Closed-form bounds for 1,8-diphenyloctatetraene in the Hubbard model

The molecule is C₂₀H₁₈, with the SMILES C(C=CC=Cc1ccccc1)=CC=Cc1ccccc1. Its 20 carbons, numbered in that order, have one π orbital each, and the 21 bonds are 1–2–…–11, 12–13–…–20, 1–12, 6–11 and 15–20. The Hamiltonian is H = −t Σ hᵢⱼ + U Σ nᵢ↑nᵢ↓, where hᵢⱼ = Σσ (c†ᵢσ cⱼσ + h.c.) hops along a bond. Here t = 1 and U = 4, so energies are in units of t.

We bracket E₀, the lowest energy of this finite lattice model with 20 π electrons, from the bond graph and its spectrum. Working figures are rounded, while bounds come from interval arithmetic.

Bounds are rounded outwards (lower ones down, upper ones up), and working figures to the nearest. Gaps and percentages come from the printed bounds.

The graph is bipartite, with the 10 atoms 1, 3, 5, 7, 9, 11, 13, 15, 17 and 19 on one sublattice and 10 on the other, so by Lieb's theorem the ground state has spin 0. Its adjacency matrix A has no zero eigenvalues, and the eigenvalues are ±x, where y = x² solves y¹⁰ − 21y⁹ + 186y⁸ − … + 16 = 0. So x = 2.16394, 2.15223, 1.85650, 1.60001, 1.35635, 1.10546, 1 (twice), 0.74111 and 0.26020. Dropping the repulsion gives E₀ ≥ −2Σx ≥ −26.472.

At half filling the repulsion equals 2Σ(nᵢ − 1)². Shared equally among each atom's bonds, it leaves 21 dimers, whose lowest states are singlets at w/2 − √(w²/4 + 4), with w the mean of 4/degree over the two ends.

degrees | bonds | w | energy ≥
2 and 2 | 15 | 2 | −1.2361
2 and 3 | 6 | 5/3 | −1.3334

These add up to −26.5419, worse than dropping the repulsion. Give each atom all of its repulsion and half of each hop. Its d neighbours act as one orbital with hopping √d/2, so that star's lowest energy is 1 − √(1 + d). With 18 of degree 2 and two of degree 3, E₀ ≥ −18×0.7321 − 2×1.0000 = −15.1778.

Langer and Mattis's bound splits H − 20 by spin, into two copies of Tσ + Σsᵢ(nᵢσ − ½), where Tσ is one spin's hopping and sᵢ = 2nᵢ,−σ − 1 = ±1 is conserved. With s the diagonal matrix of those signs, each is at least −½tr√(A² + 1 − (As + sA)). Changing sign on one sublattice reverses only the last term, so by concavity it can be dropped:
E₀ ≥ 20 − tr√(A² + 1) ≈ 20 − 2(2.3838 + 2.3732 + 2.1087 + 1.8868 + 1.6851 + 1.4907 + 2×1.4142 + 1.2447 + 1.0333) = −14.0694, and the certified bound is E₀ ≥ −14.070.

For upper bounds, let the two spins fill the negative levels of −A with opposite staggered potentials ±Δ. At Δ = 1.5, with ω = √(x² + Δ²), each eigenvalue ±x contributes −x²/ω to the hopping energy and Δ/ω to the total staggered moment.

x | eigenvalues | ω | x²/ω | Δ/ω
2.16394 | 2 | 2.63299 | 1.77845 | 0.56969
2.15223 | 2 | 2.62337 | 1.76570 | 0.57178
1.85650 | 2 | 2.38675 | 1.44405 | 0.62847
1.60001 | 2 | 2.19318 | 1.16727 | 0.68394
1.35635 | 2 | 2.02230 | 0.90970 | 0.74173
1.10546 | 2 | 1.86334 | 0.65583 | 0.80501
1.00000 | 4 | 1.80278 | 0.55470 | 0.83205
0.74111 | 2 | 1.67309 | 0.32828 | 0.89654
0.26020 | 2 | 1.52240 | 0.04447 | 0.98529

The hopping energy is −18.40630, and the moment per atom is m = 0.754655. Each atom's double occupancy is (1 − mᵢ²)/4, and uneven moments only lower the total, so this spin-density wave's repulsion is at most 20(1 − m²) ≈ 8.60992, and E₀ ≤ −9.796. A self-consistent unrestricted determinant reaches −9.809, with |n↑ − n↓| = 0.78 (5, 14), 0.77 (1, 2, 3, 4, 7, 11, 12, 13, 16, 20), 0.76 (8, 9, 10, 17, 18, 19) and 0.67 (6, 15) on the atoms in brackets.

A product of singlets puts the six-electron ground state on the hexagons {6, 7, 8, 9, 10, 11} and {15, 16, 17, 18, 19, 20} (at most −3.6687 each) and the two-electron one on 1–12, 2–3, 4–5 and 13–14 (2 − √8 = −0.8284 each). The other five bonds average to zero, so E₀ ≤ −10.651.

With the product of singlets, −14.070 ≤ E₀ ≤ −10.651, a gap of 32% of that state's binding energy from separate atoms. Redoing the closed-form constructions at other U, with Δ retuned (to 0, the free determinant, for U ≤ 1), gives:

U | E₀ ≥ | ≤ spin-density wave | ≤ product of singlets | gap to the best of these
0.5 | −24.139 | −23.971 | −21.612 | 0.70%
1 | −22.110 | −21.471 | −19.448 | 3.0%
2 | −18.765 | −16.488 | −15.763 | 14%
8 | −8.997 | −5.154 | −5.984 | 50%
16 | −5.009 | −2.612 | −3.105 | 61%